Onsager's lower bound for As²⁺

The arsenic ion As²⁺ has 31 electrons and a fixed nucleus, with H = Σᵢ(−½∇ᵢ² − 33/rᵢ) + W (continuum, nonrelativistic, atomic units), where W sums 1/rᵢⱼ over 465 pairs. Bound its lowest energy E by replacing W with a one-electron potential.

Bounds are rounded outwards (lower ones down, upper ones up). Gaps and percentages come from the printed numbers.

The Hartree–Fock determinant [Ar] 3d¹⁰ 4s² 4p ²P° gives E ≤ −2233.2. Its repulsion, 856.0, is a spherical Hartree energy of 936.9 less X = 80.9 for exchange and self-interaction. Dropping W leaves hydrogenic shells with 2, 8, 18 and 3 electrons, so E ≥ −33²(2/2 + 8/8 + 18/18 + 3/32) ≥ −3369.1.

Smear each electron into a unit cloud ∝ exp(−|x − xᵢ|²/s²). By Newton's theorem two clouds repel by at most 1/rᵢⱼ, and the 31 clouds minus any screening charge σ have positive Coulomb energy, a square that we drop. If σ is a sum of Gaussians with charges q and radii a,

W ≥ Σᵢu(rᵢ) − D,  u(r) = Σq erf(r/√(a² + s²))/r − 1/(√(2π)s),  D = ΣΣqq′/√(π(a² + a′²)).

The electrons are now independent, so E is at least the sum of the 31 lowest levels of −½∇² − 33/r + u, less D. One Gaussian, with q = 25.3, a = 0.34 and s = 0.13, makes u = 25.3 erf(r/√0.1325)/r − 1/(0.13√(2π)) and D = 25.3²/(0.34√(2π)) ≤ 751.06. Sturm counts bound the levels from below, per electron: 1s² −469.68, 2s² −67.73, 2p⁶ −65.87, 3s² −12.88, 3p⁶ −11.12, 3d¹⁰ −7.36, 4s² −6.89, 4p −6.40, so E ≥ −1656.30 − 751.06 ≥ −2407.4.

Mean radii run from 0.046 to 2.2, so let each electron take, at each r, the allowed s that makes u largest. Each row refits the parameters (the first four rows start from the later ones), and its gap is measured from −2233.2.

Gaussians in σ | total charge | allowed widths | E ≥ | gap | gap/X | seconds
1 | 25.3 | 0.13 | −2407.4 | 174.2 | 2.15 | 0.8
4 | 30.9 | 0.1 | −2371.2 | 138.0 | 1.71 | 0.6
4 | 30.9 | 0.061, 0.19 | −2328.6 | 95.4 | 1.18 | 0.5
4 | 30.9 | 0.048, 0.097, 0.23 | −2320.5 | 87.3 | 1.08 | 0.7
1 | 24.5 | all | −2370.3 | 137.1 | 1.69 | 0.4
2 | 29.1 | all | −2312.8 | 79.6 | 0.984 | 0.3
3 | 29.8 | all | −2309.2 | 76.0 | 0.939 | 0.9
4 | 30.8 | all | −2308.2 | 75.0 | 0.927 | 2

Of the first row's gap, more Gaussians alone remove 21%, free widths alone 21%, and both 57%.

With the single width 0.1, (q, a) = (1.1, 0.1), (7.5, 0.16), (16.8, 0.5), (5.5, 1.4) gives D ≤ 847.99 and, per electron, the lower bounds 1s² −454.87, 2s² −61.29, 2p⁶ −57.61, 3s² −10.94, 3p⁶ −9.15, 3d¹⁰ −5.41, 4s² −4.87, 4p −4.56, so E ≥ −1523.16 − 847.99 ≥ −2371.2.

The last row's (q, a) = (1.9, 0.048), (6.6, 0.15), (15.9, 0.47), (6.4, 1.2) gives D ≤ 916.01 (the unrounded sum of self-energies near 30.0, 116, 215, 13.6 and cross terms near 89.8, 72.2, 11.4, 240, 39.4, 89.1). At a few radii, with one term for each Gaussian and the smeared electron's self-energy last, adding the terms as rounded:

r | best s | u(r) | screened charge 33 − ru
0.03 | 0.034 | 34 + 48 + 38 + 6 − 12 = 114 | 29.6
0.1 | 0.056 | 18.0 + 41.1 + 37.3 + 6.0 − 7.1 = 95.3 | 23.5
0.3 | 0.12 | 6.3 + 21.4 + 32.8 + 5.9 − 3.3 = 63.1 | 14.1
1 | 0.38 | 1.90 + 6.60 + 15.59 + 4.73 − 1.05 = 27.77 | 5.2
3 | 1.3 | 0.63 + 2.20 + 5.29 + 2.10 − 0.31 = 9.91 | 3.3

Its lowest levels, beside those of the bare nucleus:

subshell | electrons | −33²/2n² | level ≥ | running sum
1s | 2 | −545 | −435.20 | −870.40
2s | 2 | −136 | −56.98 | −984.36
2p | 6 | −136 | −51.85 | −1295.46
3s | 2 | −60.5 | −8.71 | −1312.88
3p | 6 | −60.5 | −6.84 | −1353.92
3d | 10 | −60.5 | −3.38 | −1387.72
4s | 2 | −34.0 | −1.63 | −1390.98
4p | 1 | −34.0 | −1.21 | −1392.19

So E ≥ −1392.19 − 916.01 ≥ −2308.2, and the gap of 75.0 is 3.4% of the upper bound's size and 8.8% of the repulsion. Deleting each Gaussian in turn, without refitting, costs 36, 176, 278 and 16.

Evaluating each step in the determinant splits the gap (uncertified):

source | first row | last row
smearing | 90.9 | 32.9
square: clouds about their spherical mean | 47.7 | 40.7
square: that mean minus σ | 24.9 | 0.5
the rest: orbital relaxation, mesh and rounding | 10.7 | 0.9

The hole energy, u minus the potential of σ, stands in for exchange. Per electron:

orbital | ⟨r⟩ | s there | exchange | hole energy | ratio
1s | 0.046 | 0.038 | −11.2 | −16.7 | 1.5
2s | 0.21 | 0.093 | −4.10 | −7.22 | 1.8
2p | 0.18 | 0.083 | −3.97 | −8.02 | 2.0
3s | 0.61 | 0.22 | −1.75 | −3.12 | 1.8
3p | 0.62 | 0.22 | −1.58 | −3.11 | 2.0
3d | 0.66 | 0.24 | −1.26 | −2.87 | 2.3
4s | 1.9 | 0.79 | −0.340 | −0.878 | 2.6
4p | 2.2 | 0.93 | −0.306 | −0.734 | 2.4

Summed over the determinant's electrons, hole energies overshoot exchange by 11, 31, 28 and 1.5 in shells n = 1, 2, 3 and 4. The gap is 74 times the 4p orbital's binding energy, 1.01, far too coarse for ionization energies.